Testing a trial state with one node for a quartic double well

(a) A particle on the line has H = −d²/dx² + V with V = 2x⁴ − 4x³ + x²/2 (ħ²/2m = 1). E₀ < E₁ < … are its levels. The state ψ = (x − 5/4)φ with φ = e^(−(x − 1)²) has as many nodes as the eigenfunction of E₁, and mean energy C. Prove or refute the claim E₁ ≤ C.
(b) As in (a), with V = 2x⁴ − 4x³ + x² and ψ = (x − 1)φ.

Bounds are rounded outwards (lower ones down, upper ones up), and C is rounded towards E₁. Gaps and percentages come from the rounded numbers as printed.

(a) The variational principle covers the trial state only if it is orthogonal to the exact lowest state. Here ψ′/φ = −2x² + 9x/2 − 3/2. Averaging over the normalized φ², x is Gaussian with mean 1 and variance 1/4, so ⟨x⟩ = 1, ⟨x²⟩ = 5/4, ⟨x³⟩ = 7/4, ⟨x⁴⟩ = 43/16, ⟨x⁵⟩ = 71/16 and ⟨x⁶⟩ = 499/64. Then
  norm = ⟨x² − 5x/2 + 25/16⟩ = 5/4 − 5/2 + 25/16 = 5/16
  kinetic = ⟨4x⁴ − 18x³ + 105x²/4 − 27x/2 + 9/4⟩ = 43/4 − 63/2 + 525/16 − 27/2 + 9/4 = 13/16
  potential = ⟨2x⁶ − 9x⁵ + 109x⁴/8 − 15x³/2 + 25x²/32⟩ = 499/32 − 639/16 + 4687/128 − 105/8 + 125/128 = 1/8
so C = (13/16 + 1/8)/(5/16) = 3.

Let ξ = P exp(−∫W dx) have one node. States that vanish at ξ's node form a subspace of codimension one, on which Barta's argument works on each side, so E₁ ≥ inf U with U = Hξ/ξ = V + W′ − W² + (2WP′ − P″)/P. W is chosen to cancel the pole, and primes mean d/dx. Take P = x − 3/4 and W = x²/2 + 3x/4 − 27/32. Then
  2WP′ − P″ = x² + 3x/2 − 27/16 = (x + 9/4)(x − 3/4)
  V + W′ − W² = 7x⁴/4 − 19x³/4 + 25x²/32 + 145x/64 + 39/1024
  U = 7x⁴/4 − 19x³/4 + 25x²/32 + 209x/64 + 2343/1024
  U − 33/25 = (7/4)(x² − 19x/14 − 7/10)² + (9/1120)(x − 133/36)² + 209/230400 ≥ 0
so E₁ ≥ 33/25 = 1.32.

A second Ritz value is always an upper bound. Take φ = e^(−5(x − 2/3)²/6) and the orthogonal χ = (x − 2/3)φ. Matrix elements are taken as (g, Hh) = ∫(g′h′ + Vgh). Averaging over the normalized φ², x is Gaussian with mean 2/3 and variance 3/10, so ⟨x⟩ = 2/3, ⟨x²⟩ = 67/90, ⟨x³⟩ = 121/135, ⟨x⁴⟩ = 10267/8100, ⟨x⁵⟩ = 4667/2430 and ⟨x⁶⟩ = 463889/145800. Then
  (φ, Hφ) = ⟨2x⁴ − 4x³ + 59x²/18 − 100x/27 + 100/81⟩ = 10267/4050 − 484/135 + 3953/1620 − 200/81 + 100/81 = 1259/8100
  (φ, Hχ) = ⟨2x⁵ − 16x⁴/3 + 107x³/18 − 53x²/9 + 55x/27 + 70/243⟩ = 4667/1215 − 41068/6075 + 12947/2430 − 3551/810 + 110/81 + 70/243 = −74/225
  (χ, Hχ) = ⟨2x⁶ − 20x⁵/3 + 19x⁴/2 − 266x³/27 + 116x²/27 + 280x/243 + 49/729⟩ = 463889/72900 − 9334/729 + 195073/16200 − 32186/3645 + 3886/1215 + 560/729 + 49/729 = 869/1080
  ‖χ‖² = ⟨x² − 4x/3 + 4/9⟩ = 67/90 − 8/9 + 4/9 = 3/10
The Ritz values solve (E − 1259/8100)(E − 869/324) = 10952/30375, so E₀ ≤ 2873/2025 − √((379/300)² + 10952/30375) < 0.02 and E₁ ≤ 2873/2025 + √((379/300)² + 10952/30375) < 2.82. That is less than C, so the claim is true here.

So 1.32 ≤ E₁ ≤ 2.82, a gap of 54% of the spacing E₁ − E₀ (2.78). Numerically (uncertified) E₁ ≈ 2.636. On the same scale the lower bound misses it by 47%, and the upper by 6.6%.

(b) Here ψ′/φ = −2x² + 4x − 1. Averaging over the normalized φ², x is Gaussian with mean 1 and variance 1/4, so ⟨x⟩ = 1, ⟨x²⟩ = 5/4, ⟨x³⟩ = 7/4, ⟨x⁴⟩ = 43/16, ⟨x⁵⟩ = 71/16 and ⟨x⁶⟩ = 499/64. Then
  norm = ⟨x² − 2x + 1⟩ = 5/4 − 2 + 1 = 1/4
  kinetic = ⟨4x⁴ − 16x³ + 20x² − 8x + 1⟩ = 43/4 − 28 + 25 − 8 + 1 = 3/4
  potential = ⟨2x⁶ − 8x⁵ + 11x⁴ − 6x³ + x²⟩ = 499/32 − 71/2 + 473/16 − 21/2 + 5/4 = 13/32
so C = (3/4 + 13/32)/(1/4) = 37/8 > 4.62.

The harmonic potential V₀ = 9x²/4 − 27x/8 has levels eₙ = (3/2)(2n + 1) − 81/64. Since
  V − V₀ + 7/5 = 2x⁴ − 4x³ − 5x²/4 + 27x/8 + 7/5 = 2(x² − x − 5/6)² + (1/12)(x + 1/4)² + 17/2880 ≥ 0
min–max gives E₁ ≥ 207/64 − 7/5 = 587/320.

Take φ = e^(−(x − 2/3)²) and the orthogonal χ = (x − 2/3)φ. Averaging over the normalized φ², x is Gaussian with mean 2/3 and variance 1/4, so ⟨x⟩ = 2/3, ⟨x²⟩ = 25/36, ⟨x³⟩ = 43/54, ⟨x⁴⟩ = 1363/1296, ⟨x⁵⟩ = 2911/1944 and ⟨x⁶⟩ = 107911/46656. Then
  (φ, Hφ) = ⟨2x⁴ − 4x³ + 5x² − 16x/3 + 16/9⟩ = 1363/648 − 86/27 + 125/36 − 32/9 + 16/9 = 397/648
  (φ, Hχ) = ⟨2x⁵ − 16x⁴/3 + 23x³/3 − 26x²/3 + 10x/3 + 4/27⟩ = 2911/972 − 1363/243 + 989/162 − 325/54 + 20/9 + 4/27 = −17/108
  (χ, Hχ) = ⟨2x⁶ − 20x⁵/3 + 101x⁴/9 − 124x³/9 + 64x²/9 + 16x/27 + 1/81⟩ = 107911/23328 − 14555/1458 + 137663/11664 − 2666/243 + 400/81 + 32/81 + 1/81 = 2125/2592
  ‖χ‖² = ⟨x² − 4x/3 + 4/9⟩ = 25/36 − 8/9 + 4/9 = 1/4
The Ritz values solve (E − 397/648)(E − 2125/648) = 289/2916, so E₀ ≤ 1261/648 − √((4/3)² + 289/2916) < 0.58 and E₁ ≤ 1261/648 + √((4/3)² + 289/2916) < 3.32. That is less than C, so the claim is true here.

So 1.83 ≤ E₁ ≤ 3.32, a gap of 55% of the spacing E₁ − E₀ (2.72). Numerically (uncertified) E₁ ≈ 3.130. On the same scale the lower bound misses it by 48%, and the upper by 7.0%.